An electron in a layer with an electric field and a Robin wall: local-energy bounds

In effective atomic units, H = −½ d²/dz² + 0.25z acts in the 1D continuum region 0 < z < 4, with ∂ψ/∂z = ψ at z = 0 and ψ = 0 at z = 4. The electric force is 0.25, towards the left wall. Bound E, the lowest level, from both sides.

Bounds, including intermediate ones, are rounded outwards (lower ones down, upper ones up). Gaps and shortfalls come from the printed numbers.

Since 0.25z ≥ 0, and the lowest level without it is at least 0.2064, E ≥ 0.2064.

Put z = 4x and write ψ = f(x). On 0 < x < 1,
  Hf = [−f″ + 32x f]/32.
The boundary conditions are f′(0) = 4f(0) and f(1) = 0. If f > 0 inside, E lies between the extremes of the local energy e = Hf/f (Barta). For e to stay finite, f needs f″(1) = 0.

For f = a₀ + a₁x + a₂x² + a₃x³ that means 4a₀ − a₁ = 0, a₀ + a₁ + a₂ + a₃ = 0 and a₂ + 3a₃ = 0, so f = 2 + 8x − 15x² + 5x³ = (1 − x)(2 + 10x − 5x²). Then e = (15 + 32x + 160x² − 80x³)/(32 + 160x − 80x²), which is least near x = 0.10 and greatest at x = 1, so 0.417 ≤ E ≤ 127/112.

Degree 4 allows:
  f = (1 − x)(1 + 5x − 7x² + 3x³) = 1 + 4x − 12x² + 10x³ − 3x⁴,
  f′ = 4 − 24x + 30x² − 12x³,
  f″ = −24 + 60x − 36x²,
  32·Hf = 24 − 28x + 164x² − 384x³ + 320x⁴ − 96x⁵,
  e = (6 − x + 40x² − 56x³ + 24x⁴)/(8 + 40x − 56x² + 24x³).
Expand both polynomials in x^j(1 − x)^(4 − j):
j | numerator | denominator | ratio
0 | 6 | 8 | 0.750
1 | 23 | 72 | 0.319
2 | 73 | 112 | 0.652
3 | 45 | 64 | 0.703
4 | 13 | 16 | 0.813
The denominators are positive, so f has no other zero and e is a weighted mean of the ratios. Rows 1 and 4 prove 0.319 ≤ E ≤ 0.813. Subdivision sharpens that to 0.500 ≤ E ≤ 0.813, with e least near x = 0.22.

Degree 9 does better:
  f = (1 − x)(7 + 35x − 28x² − 73x³ + 101x⁴ + 13x⁵ − 92x⁶ + 61x⁷ − 13x⁸) = 7 + 28x − 63x² − 45x³ + 174x⁴ − 88x⁵ − 105x⁶ + 153x⁷ − 74x⁸ + 13x⁹,
  f′ = 28 − 126x − 135x² + 696x³ − 440x⁴ − 630x⁵ + 1071x⁶ − 592x⁷ + 117x⁸,
  f″ = −126 − 270x + 2088x² − 1760x³ − 3150x⁴ + 6426x⁵ − 4144x⁶ + 936x⁷,
  32·Hf = 126 + 494x − 1192x² − 256x³ + 1710x⁴ − 858x⁵ + 1328x⁶ − 4296x⁷ + 4896x⁸ − 2368x⁹ + 416x¹⁰,
  e = (63 + 310x − 286x² − 414x³ + 441x⁴ + 12x⁵ + 676x⁶ − 1472x⁷ + 976x⁸ − 208x⁹)/(112 + 560x − 448x² − 1168x³ + 1616x⁴ + 208x⁵ − 1472x⁶ + 976x⁷ − 208x⁸).
Expand both polynomials in x^j(1 − x)^(9 − j):
j | numerator | denominator | ratio
0 | 63 | 112 | 0.5625
1 | 877 | 1568 | 0.5593
2 | 4462 | 8064 | 0.5533
3 | 11556 | 20784 | 0.5560
4 | 17249 | 30672 | 0.5624
5 | 15635 | 28400 | 0.5505
6 | 9496 | 17248 | 0.5506
7 | 3770 | 6752 | 0.5584
8 | 874 | 1584 | 0.5518
9 | 98 | 176 | 0.5568
Rows 5 and 0 prove 0.5505 ≤ E ≤ 0.5625. Subdivision sharpens that to 0.5540 ≤ E ≤ 0.5625, with e least near x = 0.71.

The next level is Δ ≈ 0.808 higher. Polynomials fitted to flatten e about a numerical solution's energy, checked exactly, give:
degree | lower | upper | gap/Δ | seconds
5 | 0.51 | 0.65 | 0.17 | 0.007
7 | 0.5531 | 0.5608 | 0.0095 | 0.01
9 | 0.55661 | 0.55713 | 6.4e-4 | 0.02
11 | 0.556858 | 0.556882 | 3.0e-5 | 0.03
14 | 0.556869965 | 0.556870060 | 1.2e-7 | 0.03

At E ≈ 0.5569 the eigenfunction's series begins 1 + 4x − 8.91x² − 6.55x³ + 23.9x⁴ − 8.42x⁵, and f/7 begins 1 + 4x − 9x² − 6.43x³ + 24.9x⁴ − 12.6x⁵. The printed f of degree 9 has ⟨z⟩ ≈ 1.206, against 1.208 for the eigenfunction (both uncertified). Its bounds are 0.011 Δ apart, while its mean energy is only 3.0e-6 Δ above E (from unrounded values). The comparison bound falls short of the best upper bound by 0.43 Δ (potential's minimum).

Local-energy bounds on the same level with ∂ψ/∂z = −σψ at z = 4:
σ | lower | upper
0 | 0.53465 | 0.53466
0.2 | 0.53861 | 0.53862
2 | 0.54993 | 0.54994
∞ (ψ = 0) | 0.55687 | 0.55688